Two-sided bounds for a Dirac particle in the Yukawa potential

In the continuum in three dimensions (ħ = c = 1, unit mass), the radial Dirac equations are G′ + κG/r = (1 + E − V)F and F′ − κF/r = (1 − E + V)G, with V = −0.95e^(−0.06r)/r. The less singular solution is taken at r = 0. Bound the lowest level above −1 for κ = −1 (1s1/2), κ = −2 (2p3/2) and κ = 1 (2p1/2). Errors are relative to the binding energy 1 − E.

Bounds are rounded outwards (lower ones down, upper ones up). Errors come from the printed numbers.

Eliminating F shows that Q = ∫[(G′ + κG/r)²/(1 + E − V) + (1 − E + V)G²] dr vanishes on an eigenfunction. Its denominator is positive for E > −1, as V ≤ 0. Completing the square with any guess y(r) for −F/G gives Q ≥ ∫(1 + y²)(L − E)G² dr, where L = V + (1 − y² + y′ − 2κy/r)/(1 + y²). So E ≥ inf L. Since Q falls as E rises, any G with Q < 0 at a trial energy under 1 puts a level below it (Talman's minimax). Averages are taken in G². From a simple start, and with coefficients from convex optimization, each step adds the term that does best and can be rounded and proved in interval arithmetic, with near ties going to the shorter formula. A few of the others, picked by rank, are compared with it, using unrounded and uncertified optima. The tables give L at a few radii, the lower bound's error, and the time to round and prove it. Errors are measured from the middle of a validated node count's interval.

Take κ = −1 (1s1/2). As V ≥ −0.95/r, E ≥ √(1 − 0.95²) ≥ 0.312 (8.8%).
1. With y = 0.724, L = V + (0.475824 + 1.448/r)/1.524176 ≥ 0.312, tightest at r = ∞.
2. Adding 1/(2 + r) removes 81% of the error. That gain would be 98% as large with e^(−0.5r) and 10% with r/(0.02 + r). With y = 0.687 + 0.09/(2 + r), y′ + 2y/r = 1.374/r + 0.09(4 + r)/(r(2 + r)²) and L ≥ 0.357, tightest at r ≈ 0.32 and ∞.
3. Adding r e^(−0.5r) removes 94% of the error. That gain would be 99% as large with e^(−r) and 35% with r/(0.2 + r). With y = 0.68 + 0.0879/(2 + r) + 0.02r e^(−0.5r), y′ + 2y/r = 1.36/r + 0.0879(4 + r)/(r(2 + r)²) + 0.01(6 − r)e^(−0.5r) and L ≥ 0.36716, tightest at r ≈ 0.79.
4. Adding r/(1 + r²) removes 42% of the error. That gain would be 80% as large with e^(−0.5r) and 4.5% with 1/(0.2 + r). With y = 0.68 + 0.0879/(2 + r) + 0.024r e^(−0.5r) − 0.0036r/(1 + r²), y′ + 2y/r = 1.36/r + 0.0879(4 + r)/(r(2 + r)²) + 0.012(6 − r)e^(−0.5r) − 0.0036(3 + r²)/(1 + r²)² and L ≥ 0.36744, tightest at r ≈ 0.18 and 1.2.
A node count gives 0.36782540 < E < 0.36782541.
step | L(0.04) | L(0.25) | L(0.69) | L(1.5) | L(3) | error | time
1 | 0.370 | 0.369 | 0.368 | 0.367 | 0.364 | 8.8% | 20 ms
2 | 0.418 | 0.358 | 0.362 | 0.373 | 0.383 | 1.7% | 80 ms
3 | 0.36725 | 0.36738 | 0.36718 | 0.36812 | 0.37500 | 0.11% | 0.1 s
4 | 0.36754 | 0.36746 | 0.36765 | 0.36758 | 0.37313 | 0.061% | 0.3 s
G = r e^(−1.6r) has ⟨V⟩ = −38912/26569 ≈ −1.46456 and ⟨1.6²/(1.499 − V)⟩ ≈ 0.96274, whose sum is below −0.501, so E ≤ 0.499 (21%). G = r^0.31 e^(−0.944r) has ⟨V⟩ ≈ −2.837330908 and ⟨(0.69/r + 0.944)²/(1.367834 − V)⟩ ≈ 2.205159315, whose sum is below −0.632166, so E ≤ 0.367834 (0.0014%). The Schrödinger equation gives about 0.6032, rest mass included, which these bounds exclude even without the node count.

Take κ = −2 (2p3/2). As V ≥ −0.95/r, E ≥ √(1 − (0.95/2)²) ≥ 0.8799 (71%).
1. With y = 0.253, L = V + (0.935991 + 1.012/r)/1.064009 ≥ 0.8796, tightest at r = ∞.
2. Adding 1/(20 + r) removes 98% of the error. That gain would be 99% as large with e^(−0.05r). With y = 0.191 + 1.33/(20 + r), y′ + 4y/r = 0.764/r + 1.33(80 + 3r)/(r(20 + r)²) and L ≥ 0.9288, tightest at r ≈ 3.7.
3. Adding e^(−0.1r) removes 97% of the error. That gain would be 99% as large with r e^(−0.05r). With y = 0.155 + 3.127/(20 + r) − 0.05835e^(−0.1r), y′ + 4y/r = 0.62/r + 3.127(80 + 3r)/(r(20 + r)²) + 0.005835(r − 40)e^(−0.1r)/r and L ≥ 0.929562, tightest at r ≈ 2.6 and 7.4.
A node count gives 0.92958286 < E < 0.92958287.
step | L(1) | L(2.6) | L(4.6) | L(7.3) | L(10) | error | time
1 | 0.9361 | 0.9329 | 0.9297 | 0.9260 | 0.9227 | 71% | 10 ms
2 | 0.93650 | 0.92923 | 0.92893 | 0.92986 | 0.93071 | 1.1% | 0.1 s
3 | 0.929843 | 0.929563 | 0.929576 | 0.929563 | 0.929607 | 0.030% | 0.2 s
G = r² e^(−0.52r) has ⟨V⟩ ≈ −0.1973602 and ⟨0.52²/(1.93021 − V)⟩ ≈ 0.1275635, whose sum is below −0.06979, so E ≤ 0.93021 (0.89%). G = r^1.74 e^(−0.454r) has ⟨V⟩ ≈ −0.198391344 and ⟨(0.26/r + 0.454)²/(1.9295884 − V)⟩ ≈ 0.127979699, whose sum is below −0.0704116, so E ≤ 0.9295884 (0.0079%).

Take κ = 1 (2p1/2).
1. With y = 0.14 − 0.76/(0.5 + r), y′ − 2y/r = −0.28/r + 3.04(1 + 3r)/(r(1 + 2r)²) and L ≥ 0.794, tightest at r ≈ 1.5.
2. Adding r/√(4 + r²) removes 86% of the error. That gain would be 94% as large with e^(−0.5r). With y = −0.32 − 0.53/(0.5 + r) + 0.493r/√(4 + r²), y′ − 2y/r = 0.64/r + 2.12(1 + 3r)/(r(1 + 2r)²) − 0.986(2 + r²)/(4 + r²)^(3/2) and L ≥ 0.8534, tightest at r ≈ 0.67 and 2.8.
3. Adding r e^(−5r) removes 38% of the error. That gain would be 95% as large with r/(0.2 + r). With y = −0.35 − 0.515/(0.5 + r) + 0.514r/√(4 + r²) − 0.32r e^(−5r), y′ − 2y/r = 0.7/r + 2.06(1 + 3r)/(r(1 + 2r)²) − 1.028(2 + r²)/(4 + r²)^(3/2) + 0.32(1 + 5r)e^(−5r) and L ≥ 0.8571, tightest at r ≈ 0.15, 0.60 and 2.7.
A node count gives 0.86313 < E < 0.86314.
step | L(0.1) | L(0.84) | L(2.1) | L(4.1) | L(8) | error | time
1 | 1.298 | 0.834 | 0.807 | 0.866 | 0.919 | 51% | 90 ms
2 | 0.9791 | 0.8555 | 0.8565 | 0.8607 | 0.8953 | 7.1% | 0.1 s
3 | 0.8579 | 0.8589 | 0.8594 | 0.8648 | 0.9000 | 4.4% | 0.3 s
G = r² e^(−0.77r) has ⟨V⟩ ≈ −0.31390 and ⟨(3/r − 0.77)²/(1.9 − V)⟩ ≈ 0.21366, whose sum is below −0.1, so E ≤ 0.9 (27%). G = r^0.56 e^(−0.378r) has ⟨V⟩ ≈ −0.588679 and ⟨(1.56/r − 0.378)²/(1.8664 − V)⟩ ≈ 0.455044, whose sum is below −0.1336, so E ≤ 0.8664 (2.4%).

Without the node counts, the best bounds above put E(−2) − E(−1) between 0.56172 and 0.56215, and E(1) − E(−2) between −0.0725 and −0.0631, which fixes the sign of this spin–orbit splitting.